Closed-form bounds for triphenylene in the Hubbard model

The molecule is C₁₈H₁₂, with the SMILES c1ccc2c(c1)c1ccccc1c1ccccc21. Its 18 carbons, numbered in that order, have one π orbital each, and the 21 bonds are 1–2–3–4–5–6, 7–8–…–18, 1–6, 4–18, 5–7, 7–12 and 13–18. The Hamiltonian is H = −t Σ hᵢⱼ + U Σ nᵢ↑nᵢ↓, where hᵢⱼ = Σσ (c†ᵢσ cⱼσ + h.c.) hops along a bond. Here t = 1 and U = 2, so energies are in units of t.

We bracket E₀, the lowest energy of this finite lattice model with 18 π electrons, from the bond graph and its spectrum. Working figures are rounded, while bounds come from interval arithmetic.

Bounds are rounded outwards (lower ones down, upper ones up), and working figures to the nearest. Gaps and percentages come from the printed bounds, and a percentage after “at least” is rounded down.

The graph is bipartite, with the nine atoms 1, 3, 5, 8, 10, 12, 14, 16 and 18 on one sublattice and nine on the other, so by Lieb's theorem the ground state has spin 0. Its adjacency matrix A has no zero eigenvalues, and the eigenvalues are ±x, where y = x² solves y⁹ − 21y⁸ + 180y⁷ − 825y⁶ + 2223y⁵ − 3645y⁴ + 3627y³ − 2106y² + 648y − 81 = 0. So x = 2.5321, 1.9696 (twice), 1.3473, 1.2856 (twice), 0.8794 and 0.6840 (twice). Dropping the repulsion gives E₀ ≥ −2Σx ≥ −25.275.

At half filling the repulsion equals Σ(nᵢ − 1)². Shared equally among each atom's bonds, it leaves 21 dimers, whose lowest states are singlets at w/2 − √(w²/4 + 4), with w the mean of 2/degree over the two ends.

degrees | bonds | w | energy ≥
2 and 2 | 9 | 1 | −1.5616
2 and 3 | 6 | 5/6 | −1.6263
3 and 3 | 6 | 2/3 | −1.6943

These add up to −33.9780, worse than dropping the repulsion. Give each atom all of its repulsion and half of each hop. Its d neighbours act as one orbital with hopping √d/2, so that star's lowest energy is 0.5 − √(0.25 + d). With 12 of degree 2 and six of degree 3, E₀ ≥ −12×1.0000 − 6×1.3028 = −19.8168.

Langer and Mattis's bound splits H − 9 by spin, into two copies of Tσ + 0.5Σsᵢ(nᵢσ − ½), where Tσ is one spin's hopping and sᵢ = 2nᵢ,−σ − 1 = ±1 is conserved. With s the diagonal matrix of those signs, each is at least −½tr√(A² + 0.25 − 0.5(As + sA)). Changing sign on one sublattice reverses only the last term, so by concavity it can be dropped:
E₀ ≥ 9 − tr√(A² + 0.25) ≈ 9 − 2(2.5810 + 2×2.0321 + 1.4371 + 2×1.3794 + 1.0116 + 2×0.8473) = −18.0946, and the certified bound is E₀ ≥ −18.095.

From above, the free determinant has double occupancy 1/4 on each atom, so E₀ ≤ 9 − 2Σx ≤ −16.274.

The free determinant Φ can also be mixed with Σ(nᵢ↑ − ½)(nᵢ↓ − ½)Φ. Φ's bond orders pᵢⱼ = (sign A)ᵢⱼ are 0.637 (1–2), 0.690 (1–6), 0.603 (3–4), 0.562 (4–5) and 0.428 (4–18) up to symmetry. Before rounding, they have Σp⁴ = 3.127 over all pairs and Σp³ = 4.828 over bonds. By Wick's theorem the new state has norm² v = (18 + 2×3.127)/16 = 1.516, and lies (25.274 + 2×4.828)/(4v) = 5.760 above Φ. This two-state mixture has about −16.274 + 2.880 − √(2.880² + 4v), and gives E₀ ≤ −17.183.

With the two-state mixture, −18.095 ≤ E₀ ≤ −17.183, a gap of 5.3% of that state's binding energy from separate atoms. A matrix-product state of bond dimension 200 reaches −17.301, so at least 12% of that gap is on the upper side. The ground state is also a trial state at any other U′, with energy E₀ + (U′ − 2)D, where D = Σ⟨nᵢ↑nᵢ↓⟩. Langer and Mattis's bound is −23.146 at U′ = 0.5 and −13.661 at U′ = 4, so (−13.661 + 17.301)/2 ≤ D ≤ (−17.301 + 23.146)/1.5. The mean double occupancy D/18 therefore lies between 0.101 and 0.217.